Josephson array at offset charge 1/5 on the star lattice: moment bootstrap

On the infinite star lattice (the 3.12.12 tiling, whose triangles are joined by link bonds), each site has a phase θ and an integer charge n = −i∂/∂θ. A site has 2 triangle bonds and 1 link bond. With ν = n − 1/5 and θ_ij = θ_i − θ_j,
H = ½ Σ ν_i² − (1/3) Σ_triangle cos θ_ij − (1/12) Σ_link cos θ_ij.
Bound the ground-state energy per site, e.

Bounds and proved ranges are rounded outwards (lower ends down, upper ends up). Gaps come from the rounded bounds.

A first lower bound is an uncertainty relation. Let C + iS = (1/3) Σ_triangle exp i(θ − θ_j) + (1/12) exp i(θ − θ_link) around a site, so that C² + S² ≤ 9/16. For A = ν − i(2/3)S, A†A ≥ 0 reads ν² ≥ (2/3)C − (4/9)S². A site's energy is at least ½ν² − ½C ≥ (2/9)C² − (1/6)C − 1/8, so e ≥ −5/32. Using instead ν² ≥ 0.04 and C ≤ 3/4 gives −0.355.

Trial states give the upper bounds −0.0182 from a mean-field product with ⟨n⟩ = 0.15 and |⟨exp iθ⟩| = 0.61; −0.0486 from a product of clusters of 3 sites.

The bootstrap works with the moments of a large periodic lattice's ground state, which stays a ground state when averaged over the space group, complex conjugation and the global phase. Let 1 be a neighbour of site 0 across a triangle bond and 2 be a neighbour across a link bond, with a prime for another such neighbour, and average over the choices. Products are Weyl-ordered. Then
e = ½⟨ν²⟩ − (1/3)⟨cos(θ₀ − θ₁)⟩ − (1/24)⟨cos(θ₀ − θ₂)⟩.
Minimizing this under constraints that the ground state obeys gives a lower bound. For any operators O, the matrix ⟨O†O′⟩ is positive (positivity), and ⟨[H, O]⟩ = 0 (stationarity). As no O can lower the energy, the matrix G(O, O′) = ½⟨O†[H, O′] + O′†[H, O]⟩ is positive too (stability). For example,
⟨[H, ν₀ exp i(θ₀ − θ₁)]⟩ = −1/6 − (1/6)⟨cos(θ₁ − θ₁′)⟩ − (1/24)⟨cos(θ₁ − θ₂)⟩ − ⟨ν₀ν₁ cos(θ₀ − θ₁)⟩ + ⟨ν₀² cos(θ₀ − θ₁)⟩ + (1/6)⟨cos(2θ₀ − 2θ₁)⟩ + (1/6)⟨cos(2θ₀ − θ₁ − θ₁′)⟩ + (1/24)⟨cos(2θ₀ − θ₁ − θ₂)⟩ = 0
⟨[H, ν₀ exp i(θ₀ − θ₂)]⟩ = −1/24 − (1/3)⟨cos(θ₁ − θ₂)⟩ − ⟨ν₀ν₂ cos(θ₀ − θ₂)⟩ + ⟨ν₀² cos(θ₀ − θ₂)⟩ + (1/24)⟨cos(2θ₀ − 2θ₂)⟩ + (1/3)⟨cos(2θ₀ − θ₁ − θ₂)⟩ = 0
G(exp(iθ), exp(iθ)) = 1/2 + ⟨ν⟩
G(exp(−iθ), exp(−iθ)) = 1/2 − ⟨ν⟩
G(exp i(θ₀ − θ₁), exp i(θ₀ − θ₁)) = 1

The first rung is positivity for the operators 1, ν₀, and ν_j and exp ±iθ_0j for the 3 neighbours j of site 0. Later rungs add stationarity and stability, which grow with the moments in use, and these groups of operators (not counting any that the first rung has):
phases (22 operators): exp iθ within four steps
far (34 operators): ν and exp iθ_ij on bonds with an end within two steps
two-step (14 operators): exp iθ_ik for two-step paths ijk that contain site 0
doubles (24 operators): exp 2iθ_ij on bonds at site 0, and exp ±i(θ_ji + θ_jk) for paths ijk that contain site 0
kicks (40 operators): exp iθ_i times 1, ν_i, ν_j or exp iθ_ij, and adjoints, on the same bonds
currents (12 operators): ν_i exp ±iθ_ij there
integers: ⟨O†N(N − 1)O′⟩ is positive for phase factors O, as N = n₀ or n₀ + n_j is a whole number
Each dual certificate is checked in interval arithmetic. Its residual is controlled by a priori bounds from ⟨ν²⟩ ≤ 0.80, which holds because e is at most the energy of n = 0.

Each row keeps the earlier constraints. Where there was a choice, the first column shows the gap that each candidate would leave, and the best was taken. Gaps to −0.0486 are relative to the best trial state's gain over the state n = 0, which is 0.02 + 0.0486 = 0.0686.
gap if added | added | moments | largest matrix | e ≥ | gap | seconds (other candidates excluded)
– | first rung | 17 | 11 | −0.1189 | 102% | 0.02
phases 102%, far 97%, two-step 95%, doubles 59%, kicks 56%, currents 57%, integers 100%, stationarity 102%, stability 102% | kicks | 56 | 20 | −0.0872 | 56% | 0.03
phases 56%, far 54%, two-step 55%, doubles 56%, currents 56%, integers 42%, stationarity 55%, stability 56% | integers | 90 | 20 | −0.0771 | 42% | 0.06
phases 41%, far 40%, two-step 41%, doubles 41%, currents 39%, stationarity 40%, stability 42% | currents | 92 | 23 | −0.0751 | 39% | 0.06
phases 39%, far 33%, two-step 33%, doubles 33%, stationarity 35%, stability 39% | doubles | 183 | 47 | −0.0710 | 33% | 0.1
phases 33%, far 28%, two-step 29%, stationarity 30%, stability 33% | far | 414 | 81 | −0.0679 | 28% | 0.3
phases 28%, two-step 26%, stationarity 25%, stability 28% | stationarity | 414 | 81 | −0.0656 | 25% | 0.4
phases 25%, two-step 23%, stability 25% | two-step | 567 | 93 | −0.0647 | 23% | 0.6
phases 23%, stability 23% | phases | 639 | 93 | −0.0647 | 23% | 0.6
– | stability | 794 | 93 | −0.0647 | 23% | 1
The last rung has 80 stationarity equations. Its gap is 39% without integers, 35% without currents, 27% without doubles, 26% without stationarity, 26% without far, 25% without two-step and still 23% without any one of kicks, stability or phases.

Some optimal moments of the first and last rungs follow. They are uncertified, and quantities at an optimum use their unrounded values. Extremizing a moment on the last rung, with the energy held below the best trial state's, proves a range for it. A dash marks a first-rung moment that isn't in e.
moment | first rung | last rung | proved range
⟨ν⟩ | – | −0.11 | −0.23 to 0.11
⟨ν²⟩ | 0.15 | 0.22 | 0.14 to 0.31
⟨cos(θ₀ − θ₁)⟩ | 0.52 | 0.48 | 0.34 to 0.57
⟨cos(θ₀ − θ₂)⟩ | 0.49 | 0.30 | −0.13 to 0.48
⟨ν₀ν₁⟩ | – | −0.07 | −0.14 to −0.008
⟨cos(2θ₀ − 2θ₁)⟩ | – | 0.060 | 0.018 to 0.114
The bounds leave open whether the mean charge ⟨n⟩ = ⟨ν⟩ + 1/5 is exactly 0. In all, −0.0647 ≤ e ≤ −0.0486. Fitted to the last rung's moments, the operator A ≈ ν₀ + 0.11 − 0.37i Σ_triangle sin θ_0j − 0.15i Σ_link sin θ_0j + 0.051i Σ_triangle sin 2θ_0j + 0.019i Σ_link sin 2θ_0j has ⟨A†A⟩ = 0.013 before rounding, against 0.22 for its first term alone, so its square is a nearly tight constraint.

With kicks, integers, currents, doubles and far added, at other Josephson couplings:
factor | e ≥ | trial state's e | ⟨ν⟩
1/4 | 0.01601 | 0.01625 | −0.2010 to −0.1975
1/2 | 0.0015 | 0.0041 | −0.208 to −0.149
2 | −0.277 | −0.251 | −0.23 to 0.21
4 | −0.790 | −0.768 | −0.21 to 0.21